Certified correlations of the spin-½ Heisenberg J₂–J₃ chain

Each site n ∈ ℤ has a spin Sₙ of length ½ (ħ = 1), and

H = Σₙ [−Sₙ·Sₙ₊₂ + 0.5 Sₙ·Sₙ₊₃].

Bound the mean of O = Sₙ·Sₙ₊₅, averaged over n, in every ground state, and then other correlations.

Bounds, including those on probabilities, are rounded outwards (lower ones down, upper ones up). Widths and probabilities come from the printed bounds.

The spectrum of O runs from −0.75 to 0.25. A matrix-product state of bond dimension χ = 48 has energy at most U = −0.4178 per site. A ground state of H is a trial state for H + tΣₙO, so if that operator's energy is at least L(t), then t⟨O⟩ ≥ L(t) − U.

For t = 0.5, that operator is the sum of the translates of

K = −0.1 S₁·S₃ − 0.4 S₂·S₄ − 0.4 S₃·S₅ − 0.1 S₄·S₆ + 0.27 S₁·S₄ − 0.04 S₂·S₅ + 0.27 S₃·S₆ + 0.5 S₁·S₆.

The sectors of K begin at −0.7061 for total spin 0, −0.703 for 1, −0.634 for 2 and 0 for 3. So ⟨O⟩ ≥ (−0.707 + 0.4178)/0.5 ≥ −0.579.

For t = −0.5, take

K = −0.18 S₁·S₃ − 0.34 S₂·S₄ + 0.04 S₃·S₅ − 0.34 S₄·S₆ − 0.18 S₅·S₇ + 0.2 S₁·S₄ + 0.05 S₂·S₅ + 0.05 S₃·S₆ + 0.2 S₄·S₇ − 0.25 S₁·S₆ − 0.25 S₂·S₇.

The sectors of K begin at −0.351 for total spin ½, −0.352 for 3/2, −0.324 for 5/2 and −0.25 for 7/2. So ⟨O⟩ ≤ (−0.352 + 0.4178)/(−0.5) ≤ −0.131.

Averaged over translations, any state's density matrix on S₁…S₉ has equal marginals on its first and last eight spins. Minimizing the energy over all such matrices, at round values of t picked with hindsight from the optimization below, gives:

t | L(t) | ⟨O⟩
−1 | −0.376 | ≤ −0.041
−0.5 | −0.320 | ≤ −0.195
−0.2 | −0.3807 | ≤ −0.185
0.2 | −0.5100 | ≥ −0.461
0.5 | −0.643 | ≥ −0.451
1 | −0.923 | ≥ −0.506

With t optimized for each side, and shown rounded, the interval closes as follows. Each row rests on separate certificates, which are not printed. Widths are fractions of the operator's spectral range.

cluster | L(0) | best t (lower, upper) | ⟨O⟩ | width | time
S₁…S₆ | −0.509 | 0.72, −0.78 | −0.498 to −0.048 | 45% | 0.09 s
S₁…S₇ | −0.455 | 0.728, −0.25 | −0.493 to −0.187 | 31% | 0.08 s
S₁…S₈ | −0.455 | 0.77, −0.25 | −0.488 to −0.190 | 30% | 0.1 s
S₁…S₉ | −0.439 | 0.35, −0.34 | −0.442 to −0.206 | 24% | 0.6 s

Without any U, S₁…S₉ allows −0.75 to 0.25; with U = −0.37499 (χ = 1), −0.530 to −0.110; with U = −0.384 (χ = 2), −0.515 to −0.129; with U = −0.409 (χ = 4), −0.464 to −0.183.

The same method bounds other means. The last two columns, from the density matrix that gives L(0) and from the trial state, are uncertified.

operator | spectral range | proved on S₁…S₉ | width | at L(0) | trial state
Sₙ·Sₙ₊₂ | 1 | 0.198 to 0.25 | 5.2% | 0.240 | 0.235
Sₙ·Sₙ₊₃ | 1 | −0.440 to −0.335 | 11% | −0.398 | −0.365
Sₙ·Sₙ₊₁ | 1 | −0.380 to −0.200 | 18% | −0.298 | −0.284
Sₙ·Sₙ₊₄ | 1 | 0.186 to 0.25 | 6.4% | 0.243 | 0.224
Sₙ·Sₙ₊₅ | 1 | −0.442 to −0.206 | 24% | −0.323 | −0.259
Sₙ·Sₙ₊₆ | 1 | 0.167 to 0.25 | 8.3% | 0.243 | 0.219
Sₙ·Sₙ₊₇ | 1 | −0.444 to −0.139 | 31% | −0.398 | −0.219

These averages over n have consequences. The spins Sₙ and Sₙ₊₃ are entangled for at least some n, as −0.335 < −0.25, the limit for separable states, and form a singlet with mean probability 58.5 to 69.0%.